Sturmian bounds for H₈⁷⁺ as a piece of the square lattice

Nuclei 1–8, each of charge 1, are fixed in the xy plane at (0,0), (0,1), (0,2), (1,0), (1,1), (1,2), (2,1) and (2,2), in units of 2.5. An electron in ℝ³, at distances r₁, …, r₈ from them, has H = −½Δ − 1/r₁ − … − 1/r₈ in atomic units. We enclose its ground energy E.

Bounds are rounded outwards (lower ones down, upper ones up), and the ratios Mv/v up for E's lower bound and down for its upper one. Gaps and percentages of −E come from the printed bounds.

The point group C₂v makes the sites within {1,8}, {2,6} and {4,7} equivalent. The table gives the distances Rᵢⱼ, the potential of the other charges Zⱼ, and ⟨H⟩ (rounded up) in each nucleus's own 1s orbital. Distances, overlaps and matrices are shown rounded, but used unrounded.
site | to 1 | to 2 | to 3 | to 4 | to 5 | to 6 | to 7 | to 8 | Σ Zⱼ/Rᵢⱼ | 1s energy
1 | 0 | 2.5 | 5 | 2.5 | 3.54 | 5.59 | 5.59 | 7.07 | 1.78 | −2.26
2 | 2.5 | 0 | 2.5 | 3.54 | 2.5 | 3.54 | 5 | 5.59 | 2.14 | −2.61
3 | 5 | 2.5 | 0 | 5.59 | 3.54 | 2.5 | 5.59 | 5 | 1.84 | −2.32
4 | 2.5 | 3.54 | 5.59 | 0 | 2.5 | 5 | 3.54 | 5.59 | 1.92 | −2.40
5 | 3.54 | 2.5 | 3.54 | 2.5 | 0 | 2.5 | 2.5 | 3.54 | 2.45 | −2.90
Site 5 gives E ≤ −2.90, and merging all 8 units of charge gives E ≥ −32.

In the inner product of −½Δ + k²/2, k/rᵢ = Σₙ Pᵢₙ/n, where Pᵢₙ projects on the n² Sturmians of shell n about site i (hydrogen orbitals, all with exponent k). So H ≥ −k²/2 exactly when K = Σ ZᵢPᵢₙ/n is at most k (Birman–Schwinger). Past shell N, replacing 1/n by 1/(N+1) raises K and gives a lower bound on E, while replacing it by 0 gives an upper bound. As Σₙ Pᵢₙ = 1, either leaves a finite matrix.

For N = 1, K ≤ 4 + ½Σ ZᵢPᵢ₁, and that sum's nonzero eigenvalues are those of Mᵢⱼ = S(Rᵢⱼ)Zⱼ, with the overlap S(R) = (1+kR)e^(−kR). For a positive v, the top one lies between the least and greatest (Mv)ᵢ/vᵢ (Collatz–Wielandt). At k = 4.6, S(2.5) = 0.00013 and the rest are under 0.0005. With v = 1 the greatest ratio is 1.001. So K ≤ 4 + 1.001/2 ≤ 4.6, and E ≥ −10.58.
For the upper bound, K ≥ Σ ZᵢPᵢ₁. At k = 1.4, S(2.5) = 0.136, S(3.54) = 0.042, S(5) = 0.0073, S(5.59) = 0.0035 and S(7.07) = 0.00055. Here are M, with its columns summed over equivalent sites, and a v:
M | 1,8 | 2,6 | 3 | 4,7 | 5 | v | Mv/v
1 | 1.001 | 0.139 | 0.007 | 0.139 | 0.042 | 2 | 1.440
2 | 0.139 | 1.042 | 0.136 | 0.049 | 0.136 | 3 | 1.439
3 | 0.015 | 0.272 | 1 | 0.007 | 0.042 | 2 | 1.513
4 | 0.139 | 0.049 | 0.004 | 1.042 | 0.136 | 2 | 1.531
5 | 0.084 | 0.272 | 0.042 | 0.272 | 1 | 4 | 1.402
So K reaches 1.402 ≥ 1.4, and E ≤ −0.98.

More shells, with k tuned, give these bounds in interval arithmetic. Only functions invariant under C₂v are needed, as the ground state is positive.
N | functions | tail 8/(N+1) | lower | upper | gap/(−E) | time
1 | 5 | 4 | −10.2 | −1.0 | 308% | 20 ms
2 | 18 | 8/3 | −5.58 | −1.46 | 138% | 20 ms
3 | 44 | 2 | −3.88 | −1.95 | 65% | 30 ms
4 | 86 | 8/5 | −3.27 | −2.36 | 30% | 20 ms
6 | 236 | 8/7 | −3.04 | −2.87 | 5.7% | 70 ms
8 | 500 | 8/9 | −3.010 | −2.969 | 1.4% | 0.2 s
12 | 1498 | 8/13 | −3.000 | −2.989 | 0.37% | 2.0 s
13 | 1869 | 4/7 | −2.9988 | −2.9906 | 0.27% | 3.0 s
From N = 8 to 13 the gap falls like N^−3.3. The upper bound passes site 5's −2.90 by N = 8. An uncertified Ritz calculation in 380 Gaussians gives −2.9956.

A cut only misprices the weight beyond it. Here, uncertified, are the N = 13 trial state's weights ⟨Pᵢₙ⟩ in percent, the Gaussians' ⟨1/rᵢ⟩ = −∂E/∂Zᵢ, and the same derivative of the N = 2 lower bound.
site | n=1 | 2 | 3 | 4 | 5 | 6 | 7 | n>7 | ⟨1/rᵢ⟩ | at N=2
1 | 0.5 | 2.1 | 7.4 | 17.3 | 25.1 | 23.0 | 13.8 | 10.8 | 0.292 | 1.25
2 | 6.7 | 12.7 | 22.2 | 28.2 | 19.8 | 6.3 | 1.5 | 2.6 | 0.475 | 1.46
3 | 1.1 | 3.7 | 11.2 | 22.5 | 27.2 | 19.5 | 8.5 | 6.3 | 0.328 | 1.30
4 | 2.0 | 6.0 | 16.3 | 28.5 | 26.6 | 12.3 | 3.7 | 4.6 | 0.373 | 1.29
5 | 39.2 | 32.5 | 16.9 | 7.7 | 2.6 | 0.3 | 0.3 | 0.5 | 0.921 | 1.72
So ⟨−½Δ⟩ ≈ −2.996 + 2×0.292 + 2×0.475 + 0.328 + 2×0.373 + 0.921 ≈ 0.53. Cutting only some sites from 8 shells to 2 drops the lower bound from −3.010 to −3.497 for {1,8} (16% of −E), −3.412 for {4,7} (13%), −3.301 for {2,6} (9.7%), −3.219 for {3} (7.0%) and −3.041 for {5} (1.0%).

Taking one nucleus away, with the others fixed, releases its repulsion less the rise in E:
removed | N | new E | repulsion lost | net energy released
1 | 11 | [−2.731, −2.719] | [1.7820, 1.7821] | [1.502, 1.523]
2 | 8 | [−2.627, −2.588] | [2.1445, 2.1446] | [1.733, 1.781]
3 | 14 | [−2.6983, −2.6925] | [1.8406, 1.8407] | [1.534, 1.549]
4 | 8 | [−2.682, −2.644] | [1.9234, 1.9235] | [1.568, 1.615]
5 | 11 | [−2.386, −2.366] | [2.4485, 2.4486] | [1.815, 1.844]
Losing nucleus 5 provably releases most among these.